Lowest subband of a wire with a stepped section with 150 meV barriers

In this cross-section the outer rectangles reach to infinity. The inner columns are 5, 3 and 6 nm wide, and the inner rows, from the top, 3, 8 and 3 nm high.

  1    2    3    4    5
  6   [7]  [8]   9   10
 11  [12] [13] [14]  15
 16   17  [18]  19   20
 21   22   23   24   25

Brackets mark the well material, with V = 0 and effective mass m = 0.067. Elsewhere V = 150 meV and m = 0.084. Bound the lowest level E of −∇·c∇ + V in the plane, where c = (38.1/m) meV·nm². Where is the coarse lower bound's slack?

Bounds are rounded outwards (lower ones down, upper ones up). Gaps come from the printed bounds.

In meV and nm, c = 568.7 in the well and 453.6 outside. Motion along any one column or row costs at least that line's one-dimensional lowest level ε.

line | well widths | ε ≥
column 1, 6, 11, 16, 21 | no well | 150
column 2, 7, 12, 17, 22 | 11 nm | 23.5
column 3, 8, 13, 18, 23 | 14 nm | 16.5
column 4, 9, 14, 19, 24 | 8 nm | 36.1
column 5, 10, 15, 20, 25 | no well | 150
row 1, 2, 3, 4, 5 | no well | 150
row 6, 7, 8, 9, 10 | 8 nm | 36.1
row 11, 12, 13, 14, 15 | 14 nm | 16.5
row 16, 17, 18, 19, 20 | 3 nm | 93.3
row 21, 22, 23, 24, 25 | no well | 150

With ε as the potential along the other axis, and the smaller c throughout, the adiabatic bound is E ≥ 39.2 by columns and 38.2 by rows. Hard walls around a 14×8 nm rectangle give E ≤ 568.7×65π²/3136 ≤ 116.4, already a bound state.

Hersch's method gives each shared border its own number p, and adds p∫ψ² over that border to the energy on one side and −p∫ψ² on the other, which changes nothing in total. Each rectangle then separates into intervals with these Robin coefficients at their ends (c∂ψ/∂n + pψ = 0), and E is at least the lowest rectangle's level. The table gives each interval's two coefficients and its ground state, with rounded constants and coordinates measured within the rectangle, and adds up the exact levels, each rounded down.

rectangle | x ends: ground state | y ends: ground state | level ≥
1 | (open, −155.9): exp(0.344x) | (−155.9, open): exp(−0.344y) | 150 − 53.6 − 53.6 = 42.8
2 | (155.9, 1.4): sin(0.208x + 0.54) | (−239.8, open): exp(−0.529y) | 150 + 19.6 − 126.8 = 42.8
3 | (−1.4, 121.6): cos(0.262x + 0.012) | (−250.4, open): exp(−0.552y) | 150 + 31.0 − 138.3 = 42.7
4 | (−121.6, 131.1): sinh(0.267(6−x) + 1.6) | (−184.2, open): exp(−0.406y) | 150 − 32.4 − 74.9 = 42.7
5 | (−131.1, open): exp(−0.289x) | (−177.3, open): exp(−0.391y) | 150 − 37.9 − 69.4 = 42.7
6 | (open, −233.1): exp(0.514x) | (−53.9, 155.9): sin(0.167(3−y) + 0.45) | 150 − 119.8 + 12.5 = 42.7
7 | (233.1, −5): sin(0.211x + 0.48) | (−75.8, 239.8): sin(0.176(3−y) + 0.39) | 25.2 + 17.5 = 42.7
8 | (5, 118.1): cos(0.246x − 0.036) | (−93.9, 250.4): sin(0.122(3−y) + 0.27) | 34.3 + 8.4 = 42.7
9 | (−118.1, 147.3): sinh(0.258(6−x) + 1.1) | (−186.7, 184.2): cosh(0.412(3−y) + 2.5) | 150 − 30.2 − 77.1 = 42.7
10 | (−147.3, open): exp(−0.325x) | (−165.5, 177.3): sinh(0.362(3−y) + 1.6) | 150 − 47.9 − 59.4 = 42.7
11 | (open, −238.4): exp(0.526x) | (162.2, 53.9): sin(0.200y + 0.51) | 150 − 125.4 + 18.0 = 42.6
12 | (238.4, −24.6): sin(0.185x + 0.42) | (195.2, 75.8): sin(0.202y + 0.53) | 19.4 + 23.3 = 42.7
13 | (24.6, 38.6): cos(0.189x − 0.22) | (140.2, 93.9): cos(0.198y − 0.89) | 20.4 + 22.3 = 42.7
14 | (−38.6, 246.7): sin(0.134(6−x) + 0.30) | (201.4, 186.7): cos(0.240y − 0.98) | 10.1 + 32.6 = 42.7
15 | (−246.7, open): exp(−0.544x) | (161.6, 165.5): cos(0.244y − 0.97) | 150 − 134.2 + 26.9 = 42.7
16 | (open, −151.7): exp(0.334x) | (179, −162.2): sinh(0.353y + 1.4) | 150 − 50.8 − 56.5 = 42.7
17 | (151.7, −106.9): sinh(0.226x + 0.82) | (196.6, −195.2): sinh(0.430y + 2.8) | 150 − 23.3 − 84.0 = 42.7
18 | (106.9, 93.9): cos(0.329x − 0.52) | (275, −140.2): sinh(0.181y + 0.39) | 61.3 − 18.6 = 42.7
19 | (−93.9, 152.8): sinh(0.197(6−x) + 0.67) | (199.5, −201.4): cosh(0.444y + 2.6) | 150 − 17.7 − 89.6 = 42.7
20 | (−152.8, open): exp(−0.337x) | (182.1, −161.6): sinh(0.350y + 1.3) | 150 − 51.5 − 55.7 = 42.8
21 | (open, −128.7): exp(0.284x) | (open, −179): exp(0.395y) | 150 − 36.6 − 70.7 = 42.7
22 | (128.7, −102.6): sinh(0.220x + 1.0) | (open, −196.6): exp(0.433y) | 150 − 22.0 − 85.3 = 42.7
23 | (102.6, 96): cos(0.362x − 0.56) | (open, −275): exp(0.606y) | 150 + 59.5 − 166.8 = 42.7
24 | (−96, 124.3): sinh(0.207(6−x) + 0.98) | (open, −199.5): exp(0.440y) | 150 − 19.4 − 87.8 = 42.8
25 | (−124.3, open): exp(−0.274x) | (open, −182.1): exp(0.401y) | 150 − 34.1 − 73.2 = 42.7

Hence E ≥ 42.6, set by rectangle 11. Subdividing tightens this. Each row below uses the optimal p on its grid for the lower bound, and Rayleigh–Ritz with piecewise biquadratic functions for the upper one. Those end in exponential tails.

parts per inner side | per open side | numbers p | lower | upper | gap/upper | time
1 | 1 | 40 | 42.80 | 43.29 | 1.1% | 8 ms
2 | 2 | 180 | 42.99 | 43.17 | 0.42% | 20 ms
4 | 4 | 760 | 43.094 | 43.145 | 0.12% | 70 ms
8 | 8 | 3120 | 43.126 | 43.140 | 0.032% | 0.3 s
16 | 17 | 13284 | 43.1354 | 43.1387 | 0.0076% | 2.4 s

Against 43.1387, the adiabatic 39.2 is 9.1% too low, Hersch's 42.6 is 1.2% too low, and the hard-wall value is 2.70 times as high.

With undivided rectangles, the best p makes all 25 levels equal, and their Lagrange multipliers act as probabilities. On the best trial state the 25 inequalities have a total slack of 43.1387 − 42.80 ≈ 0.34. The shares, uncertified, are:

rectangle | multiplier | trial probability | slack
13 | 26.7% | 27.0% | 16.0%
12 | 26.7% | 26.9% | 11.5%
14 | 26.0% | 25.7% | 17.3%
7 | 5.4% | 5.1% | 0.4%
8 | 4.1% | 4.0% | 6.0%
18 | 2.3% | 2.1% | 3.7%
9 | 1.7% | 1.9% | 18.2%
11 | 1.4% | 1.4% | 0.4%
19 | 1.4% | 1.4% | 8.9%
17 | 1.2% | 1.3% | 9.3%
15 | 0.8% | 0.8% | 0.6%
2 | 0.7% | 0.6% | 0.3%
4 | 0.2% | 0.2% | 0.9%
23 | 0.2% | 0.2% | 0.6%
22 | 0.1% | 0.1% | 0.5%
16 | 0.1% | 0.1% | 1.2%
1 | 0.1% | 0.1% | 0.9%
10 | <0.1% | 0.1% | 1.2%
20 | <0.1% | 0.1% | 0.9%
the other six together | 0.9% | 0.9% | 1.2%